Casimir inequalities for a spin-(3/2, 1, 1) Heisenberg strip with three sites, five squares and two hexagons per cell

Each cell n ∈ ℤ has spins aₙ, bₙ and cₙ of lengths 3/2, 1 and 1 (ħ = 1), and

H = Σₙ [2 (aₙ·bₙ + cₙ·bₙ₊₁ + cₙ·aₙ₊₂) + 3 (aₙ·cₙ + aₙ·aₙ₊₁ + bₙ·cₙ₊₁)].

Bound the ground-state energy per cell, e, in exact rationals by adding angular momenta.

Bounds are rounded outwards (lower ones down, upper ones up). The gap and percentages come from the printed bounds.

Averaged over n, let x = ⟨aₙ·bₙ⟩, y = ⟨aₙ·cₙ⟩, z = ⟨aₙ·aₙ₊₁⟩, u = ⟨bₙ·cₙ₊₁⟩, v = ⟨cₙ·bₙ₊₁⟩ and w = ⟨cₙ·aₙ₊₂⟩, so that e = 2x + 3y + 3z + 3u + 2v + 2w. A block here is two groups of spins, with one coupling inside each and one between them. The pairs in a group of total length A add up to [A(A + 1) − Σs(s + 1)]/2, and groups of lengths A ≥ B have a scalar product in [−B(A + 1), AB]. A block's lowest level is a linear inequality on the means, and a linear program combines these.

Single bonds give x ≥ −5/2, y ≥ −5/2, z ≥ −15/4, u ≥ −2, v ≥ −2 and w ≥ −5/2, so e ≥ −5 − 15/2 − 45/4 − 6 − 4 − 5 = −155/4 = −38.75.

Blocks of three spins:
- b₁·(a₁ + c₂) ≥ −1×(5/2 + 1), so x + u ≥ −7/2 (the last optimum had −9/2).
- b₂·(c₁ + a₂) ≥ −1×(5/2 + 1), so x + v ≥ −7/2 (was −9/2).
- c₂·(b₁ + a₂) ≥ −1×(5/2 + 1), so y + u ≥ −7/2 (was −9/2).
- c₁·(a₁ + a₃) ≥ −1×(3 + 1), so y + w ≥ −4 (was −5).
- a₂·(a₁ + a₃) ≥ −3/2×(3 + 1), so z ≥ −3 (was −15/4).
- c₂·(b₁ + b₃) ≥ −1×(2 + 1), so u + v ≥ −3 (was −4).
Then e = (x + u) + (x + v) + (y + u) + 2(y + w) + 3z + (u + v) ≥ −7/2 − 7/2 − 7/2 − 8 − 9 − 3 = −61/2 = −30.5. An optimal point is x = −2, y = −2, z = −3, u = −3/2, v = −3/2, w = −2.

Blocks of four spins:
- a₂·(a₁ + b₂ + a₃) ≥ −3/2×(4 + 1), so x + 2z ≥ −15/2 (was −8).
- b₂·(c₁ + a₂ + c₃) ≥ −1×(7/2 + 1), so x + u + v ≥ −9/2 (was −5).
- a₂·(a₁ + c₂ + a₃) ≥ −3/2×(4 + 1), so y + 2z ≥ −15/2 (was −8).
- c₂·(b₁ + a₂ + a₄) ≥ −1×(4 + 1), so y + u + w ≥ −5 (was −11/2).
- c₁·(a₁ + b₂ + a₃) ≥ −1×(4 + 1), so y + v + w ≥ −5 (was −11/2).
Then e = (1/2)(x + 2z) + (3/2)(x + u + v) + (y + 2z) + (3/2)(y + u + w) + (1/2)(y + v + w) ≥ −15/4 − 27/4 − 15/2 − 15/2 − 5/2 = −28. An optimal point is x = −11/6, y = −11/6, z = −17/6, u = −4/3, v = −4/3, w = −11/6.

Blocks of five spins:
- a₂·(a₁ + b₂ + c₂ + a₃) ≥ −3/2×(5 + 1), so x + y + 2z ≥ −9 (was −28/3).
- a₃·(c₁ + a₂ + c₃ + a₄) ≥ −3/2×(5 + 1), so y + 2z + w ≥ −9 (was −28/3).
- c₂·(b₁ + a₂ + b₃ + a₄) ≥ −1×(5 + 1), so y + u + v + w ≥ −6 (was −19/3).
Then e = (1/2)(x + y + 2z) + (3/2)(x + u + v) + (1/2)(y + 2z) + (1/2)(y + 2z + w) + (1/2)(y + u + v + w) + (y + u + w) ≥ −9/2 − 27/4 − 15/4 − 9/2 − 3 − 5 = −55/2 = −27.5. An optimal point is x = −3/2, y = −3/2, z = −3, u = −2, v = −1, w = −3/2. Such blocks of six gain nothing in x, y, z, u, v and w alone.

All two-group blocks of up to six among nine consecutive spins (ordered a₁, b₁, c₁, a₂, …), with 24 unknowns, stay at −55/2.

From above, take products of blocks in which two groups at full length are coupled to their least total spin. The projection theorem gives the moments, and a bond between blocks has their product. Periods of 1, 2 and 3 cells were searched.
- Single spins, repeated every two cells: point a₁, b₂, c₂ up and b₁, c₁, a₂ down. Then x = −3/2, y = −3/2, z = −9/4, u = −1, v = −1 and w = −3/2, so e ≤ −89/4 = −22.25.
- Pairs: nothing lower was found.
- Up to four spins: nothing lower was found.

Numerically, locally translation-invariant density matrices on 7 spins certify e ≥ −27.564 (3 s for the best cluster tried), and a matrix-product state of bond dimension 32 certifies e ≤ −25.310 (2 s). The gap between the rational bounds −55/2 and −89/4 is 5.25, about 21% of |e| ≈ 25.310.

The matrix-product state has x = −1.687, y = −1.730, z = −2.526, u = −1.264, v = −1.140 and w = −1.548 (uncertified). Its excess over −55/2, which includes its own error, is the sum of each inequality's slack times its multiplier:

inequality | slack | multiplier | product
x + y + 2z ≥ −9 | 0.531 | 1/2 | 0.266
x + u + v ≥ −9/2 | 0.409 | 3/2 | 0.614
y + 2z ≥ −15/2 | 0.718 | 1/2 | 0.359
y + 2z + w ≥ −9 | 0.670 | 1/2 | 0.335
y + u + v + w ≥ −6 | 0.318 | 1/2 | 0.159
y + u + w ≥ −5 | 0.458 | 1 | 0.458

These products, from the rounded means, add up to 2.191.

With coupling J on the x, v and w bonds, e = Jx + 3y + 3z + 3u + Jv + Jw. Other blocks then matter too:
- a₃·(c₁ + a₂ + b₃ + a₄) ≥ −3/2×(5 + 1), so x + 2z + w ≥ −9.
- a₃·(c₁ + a₂ + b₃ + c₃ + a₄) ≥ −3/2×(6 + 1), so x + y + 2z + w ≥ −21/2.
- a₃·(c₁ + b₃ + c₃) ≥ −3/2×(3 + 1), so x + y + w ≥ −6.
- c₁·(b₂ + a₃) ≥ −1×(5/2 + 1), so v + w ≥ −7/2.
- a₃·(c₁ + b₃) ≥ −3/2×(2 + 1), so x + w ≥ −9/2.

J | optimal x, y, z, u, v, w | e ≥
0 to 3 | −3/2, −3/2, −3, −2, −1, −3/2 | −39/2 − 4J
3 to 12 | −9/4, −3/2, −9/4, −1, −5/4, −9/4 | −57/4 − (23/4)J